Casimir bounds for Mn₁₁ as a ring of 11 with second-neighbour bonds

All 11 sites are Mn²⁺ (s = 5/2). H = Σ J Sᵢ·Sⱼ over 22 bonds (model values, cm⁻¹):
J = 3 on 1–3, 1–10, 2–4, 2–11, 3–5, 4–6, 5–7, 6–8, 7–9, 8–10, 9–11
J = 2 on 1–2, 1–11, 2–3, 3–4, 4–5, 5–6, 6–7, 7–8, 8–9, 9–10, 10–11
Bound E₀, the lowest of its 3.6×10⁸ energies, by splitting H into solvable pieces.

Bounds, including those in the coupled state's steps, are rounded outwards (lower ones down, upper ones up). Gaps, the slack and its shares come from the printed numbers.

If H is a sum of pieces, E₀ is at least the sum of their lowest eigenvalues. S(A) sums the spins on the sites A, so S(A)² = Σ s(s+1) + 2Σ Sᵢ·Sⱼ. Two such spins of sizes a and b, coupled to c (written a ⊗ b → c), have S(A)·S(B) = [c(c+1) − a(a+1) − b(b+1)]/2. Images are under the 22 symmetries generated by (2 11)(3 10)(4 9)(5 8)(6 7) and (1 2 3 4 5 6 7 8 9 10 11).

Minimizing each bond, E₀ ≥ −11×2×(5/2)×(5/2 + 1) − 11×3×(5/2)×(5/2 + 1) = −481.25. That would need S₁·S(2,3,10,11) = −4×8.75 = −35, below its minimum −27.5.

A star is a site with some of its neighbours. A linear program shares the couplings among stars:
  0.5 S₁·S(2,3,10,11) ≥ −0.5×(5/2)×(10 + 1) = −13.75 [11 images]
  0.5 S₁·S(2,3,10) ≥ −0.5×(5/2)×(15/2 + 1) = −10.625 [22 images]
Pairs in several pieces get their full J: 4×0.5 = 2 on 1–2; 6×0.5 = 3 on 1–3 (and pairs equivalent by symmetry). So E₀ ≥ −11×13.75 − 22×10.625 = −385. No weights do better: ⟨Sᵢ·Sⱼ⟩ = −6.25 on 1–2, 1–11, 2–3, 3–4, 4–5, 5–6, 6–7, 7–8, 8–9, 9–10, 10–11; −7.5 on 1–3, 1–10, 2–4, 2–11, 3–5, 4–6, 5–7, 6–8, 7–9, 8–10, 9–11 obeys all such inequalities at this energy. But it makes S(1,2,3)² = 26.25 + 2×(−2×6.25 − 7.5) = −13.75, below its minimum 0.75.

Adding triangles:
  S₁·S(3,10) ≥ −(5/2)×(5 + 1) = −15 [11 images]
  0.5 S(1,2,3)² ≥ 0.5×(1/2)×(3/2) = 0.375 [11 images]
Pairs in several pieces get their full J: 2×1 = 2 on 1–2; 3×1 = 3 on 1–3 (and pairs equivalent by symmetry). Subtract the squares' s(s+1) terms, 16.5×8.75 = 144.375. So E₀ ≥ −11×15 + 11×0.375 − 144.375 = −305.25. Bicliques such as S(1,2)·S(3,11) gain nothing.

S(A)², S(B)² and S(A)·S(B) commute, so mixed pieces are solvable too, bonded or not:
  −(3/50) S₁·S(2,4,5,9,11) + (1/50) S(2,4,5,9,11)² is least at 5/2 ⊗ 7/2 → 6: −(3/50)×(35/4) + (1/50)×(63/4) = −21/100 [22 images]
  (29/50) S₁·S(2,3,10,11) + (3/25) S(2,3,10,11)² is least at 5/2 ⊗ 6 → 7/2: (29/50)×(−35/2) + (3/25)×42 = −511/100 [11 images]
  −(2/25) S(1,2)·S(4,5,6) + (1/50) S(1,2)² + (11/200) S(4,5,6)² is least at 1 ⊗ 1/2 → 3/2: −(2/25)×(1/2) + (1/50)×2 + (11/200)×(3/4) = 33/800 [22 images]
  (13/20) S₁·S(3,10) − (1/50) S(3,10)² is least at 5/2 ⊗ 5 → 5/2: (13/20)×(−15) − (1/50)×30 = −207/20 [11 images]
Pairs in several pieces get their full J: 2×29/50 + 2×6/25 + 4×11/100 + 4×1/25 − 4×3/50 = 2 on 1–2; 2×13/20 + 2×29/50 + 6/25 + 2×11/100 + 6×1/25 − 2×2/25 = 3 on 1–3; 2×6/25 + 2×1/25 − 4×3/50 − 4×2/25 = 0 on 1–4; 6/25 + 6×1/25 − 1/25 − 2×3/50 − 4×2/25 = 0 on 1–5; 4×1/25 − 2×2/25 = 0 on 1–6 (and pairs equivalent by symmetry). Subtract the squares' s(s+1) terms, (231/20)×(35/4) = 1617/16. So E₀ ≥ −22×21/100 − 11×511/100 + 22×33/800 − 11×207/20 − 1617/16 = −54967/200.

Any state's mean energy bounds E₀ from above. A collinear state with 2, 3, 6, 7, 10 down frustrates 1–11, 2–3, 4–5, 6–7, 8–9, 9–11 and gives −10×18.75 − 6×12.5 + 5×12.5 + 18.75 = −181.25. In a coupled state Sᵢ acts as gᵢS(A) (projection theorem), with g = 1 at first. Joining A to B adds the energy K times the product S(A)·S(B), where K = Σ J gᵢgⱼ over the bonds between them:
  Align S(3,11) to 5: g = 1/2.
  Align S(5,9) to 5: g = 1/2.
  Align S(6,10) to 5: g = 1/2.
  S(5,9) with S₇, 5 ⊗ 5/2 → 5/2: product (8.75 − 30 − 8.75)/2 = −15, K = 2×3×(1/2) = 3, energy −45; g scales by (30 − 15)/8.75 = 12/7 and −5/7.
  S(3,11) with S(5,7,9), 5 ⊗ 5/2 → 5/2: product (8.75 − 30 − 8.75)/2 = −15, K = 2×3×(1/2)×(6/7) = 18/7, energy −270/7; g scales by (30 − 15)/8.75 = 12/7 and −5/7.
  S(6,10) with S₈, 5 ⊗ 5/2 → 5/2: product (8.75 − 30 − 8.75)/2 = −15, K = 2×3×(1/2) = 3, energy −45; g scales by (30 − 15)/8.75 = 12/7 and −5/7.
  S₂ with S(6,8,10), 5/2 ⊗ 5/2 → 5: product (30 − 8.75 − 8.75)/2 = 6.25, K = 0, energy 0; g scales by 1/2 and 1/2.
  S₁ with S(3,5,7,9,11), 5/2 ⊗ 5/2 → 2: product (6 − 8.75 − 8.75)/2 = −5.75, K = 3×(6/7) + 2×(6/7) = 30/7, energy −345/14; g scales by 1/2 and 1/2.
  S(1,3,5,7,9,11) with S₄, 2 ⊗ 5/2 → 9/2: product (24.75 − 6 − 8.75)/2 = 5, K = 2×(3/7) + 2×(−15/49) = 12/49, energy 60/49; g scales by (6 + 5)/24.75 = 4/9 and 5/9.
  S(1,3,4,5,7,9,11) with S(2,6,8,10), 9/2 ⊗ 5 → 1/2: product (0.75 − 24.75 − 30)/2 = −27, K > 2.57515, energy < −69.529.
So E₀ ≤ −2×45 − 270/7 − 345/14 + 60/49 − 69.529 < −221.51, with S = 1/2.

method | certified E₀ | relative gap to −250.85
22 bonds | ≥ −481.25 | 92%
+ 121 stars | ≥ −385.00 | 53%
+ 11 triangles | ≥ −305.25 | 22%
+ 11 bicliques | ≥ −305.25 | 22%
66 pieces as above | ≥ −274.84 | 9.6%
best mixed pieces found on pairs, ≤ 6 connected sites, stars or bicliques (<0.1 s) | ≥ −273.98 | 9.2%
SDP, ⟨O†O⟩ ≥ 0 for O linear in the spins (5 moments, <0.1 s) | ≥ −304.45 | 21%
SDP, O quadratic (95 moments, <0.1 s) | ≥ −254.58 | 1.5%
collinear | ≤ −181.25 | 28%
coupled | ≤ −221.51 | 12%
matrix-product state (80 multiplets kept, S = 1/2, 3 s) | ≤ −250.85 | 0

Uncertified ⟨Sᵢ·Sⱼ⟩, averaged over images, in the matrix-product state (coupled state in brackets): −1.01 (−0.95) on 1–2, −6.93 (−6.08) on 1–3. The last split's slack, −250.85 + 274.835 = 23.985, divides among its pieces by how far their means in that state (from unrounded correlations) exceed their minima:
piece | mean | minimum | share with images
0.65 S₁·S(3,10) − 0.02 S(3,10)² | −9.55 | −10.35 | 37%
−0.08 S(1,2)·S(4,5,6) + 0.02 S(1,2)² + 0.055 S(4,5,6)² | 0.44 | 33/800 | 37%
0.58 S₁·S(2,3,10,11) + 0.12 S(2,3,10,11)² | −4.78 | −5.11 | 15%
−0.06 S₁·S(2,4,5,9,11) + 0.02 S(2,4,5,9,11)² | −0.083 | −0.21 | 12%
Rounding makes the shares total 101%.